Random isotopes in a harmonic chain: the zero-point energy

Atoms of mass 1 on the infinite chain have one displacement x each. A site has 2 neighbours. A bond costs ½K(x_i − x_j)², with K = 1, and each site has a tether ½x². Independently, with probability 1/5, each atom has its mass multiplied by 4.
Bound the quantum ground-state energy per atom, e, with ħ = 1.

Bounds and ranges, including those in percent, are rounded outwards (lower ends down, upper ends up). Gaps and other percentages come from the printed bounds.

Let ξ = 1 or 1/4 be the factor on an atom's inverse mass, so that ξ_k = ⟨ξᵏ⟩ = 0.85, 13/16, 0.803125, 205/256, 4097/5120. With D the force-constant matrix in mass-weighted coordinates, e = ½ tr √D per atom. This is 0.838804 to 0.838805 if every ξ = 1, and 0.419402 to 0.419403 if every ξ = 1/4. It is jointly concave in the ξ's and, as a trace norm, jointly convex in their square roots. By Jensen's inequality, the uniform crystal with ξ = 0.85 gives e ≤ 0.7734, and that with ξ = 0.81 = ⟨√ξ⟩² gives e ≥ 0.7549. The latter is also the energy of two pure domains, up to rounding.

At most μ₀ = 1 mode per atom can have ω > 0. The moments μ_k = tr Dᵏ per atom are sums over closed walks on the atoms. Staying has the weight 3/m, and stepping along a bond −K/m. Using one atom j times brings a factor ξ_j:
μ₁ = 3ξ₁ = 2.55
μ₂ = 9ξ₂ + 2ξ₁² = 8.7575
μ₃ = 27ξ₃ + 18ξ₁ξ₂ = 34.115625
μ₄ = 81ξ₄ + 72ξ₁ξ₃ + 38ξ₂² + 4ξ₁²ξ₂ = 905271/6400
μ₅ = 243ξ₅ + 270ξ₁ξ₄ + 300ξ₂ξ₃ + 30ξ₁²ξ₃ + 30ξ₁ξ₂² ≈ 608.2302

Now 2e sums ω over the modes, and μ_k sums ω²ᵏ. By Hölder's inequality, e ≤ ½√(μ₀μ₁) ≤ 0.7985 and e ≥ ½√(μ₁³/μ₂) ≥ 0.6880. Polynomials that are nonnegative for ω ≥ 0 and have no odd power beyond ω, summed over the modes, do better:
(ω − 1)²(ω − 2)²(ω² + 6ω + 11) = ω⁶ − 12ω⁴ + 75ω² − 108ω + 44 ≥ 0, so 216e ≤ 44μ₀ + 75μ₁ − 12μ₂ + μ₃, or e ≤ 0.7606.
ω(ω − 1.5)²(ω − 2)²(244ω³ + 1708ω² + 4309ω + 4116) = 244ω⁸ − 3194ω⁶ + 16155.25ω⁴ − 47655ω² + 37044ω ≥ 0, so 74088e ≥ 47655μ₁ − 16155.25μ₂ + 3194μ₃ − 244μ₄, or e ≥ 0.7355.

Such polynomials with n double roots need the moments up to μ_2n, and the best roots are Gauss nodes. The moments are exact, from an expansion in the fluctuations of ξ with the listed number of terms.
n | μ_2n/μ_(2n−1) | terms | e ≥ | e ≤ | gap/upper bound | seconds from n − 1 to n
2 | 4.15 | 66 | 0.7385 | 0.7604 | 2.9% | 0.003
3 | 4.40 | 182 | 0.7503 | 0.7566 | 0.83% | 0.004
4 | 4.54 | 458 | 0.75405 | 0.75586 | 0.24% | 0.005
5 | 4.62 | 1052 | 0.75525 | 0.75573 | 0.064% | 0.009
6 | 4.67 | 2352 | 0.755573 | 0.755705 | 0.017% | 0.01
8 | 4.74 | 10712 | 0.755679 | 0.755697 | 0.0024% | 0.04
9 | 4.76 | 22256 | 0.755689 | 0.755696 | 0.00093% | 0.08
In all, 0.755689 ≤ e ≤ 0.755696.

The random mixture lies 0.101% to 0.103% above two pure domains, so zero-point motion strictly favours demixing. At other probabilities, with n = 15:
probability | μ₁ | μ₂ | e ≥ | e ≤ | excess over domains
0.1 | 2.775 | 9.8675 | 0.797299 | 0.797300 | 0.054% to 0.055%
0.25 | 2.4375 | 8.2109375 | 0.734856 | 0.734857 | 0.122% to 0.124%
0.5 | 1.875 | 5.5625 | 0.630297 | 0.630298 | 0.189% to 0.190%
0.75 | 1.3125 | 3.0546875 | 0.525141 | 0.525142 | 0.169% to 0.170%
0.9 | 0.975 | 1.6175 | 0.461767 | 0.461768 | 0.091% to 0.093%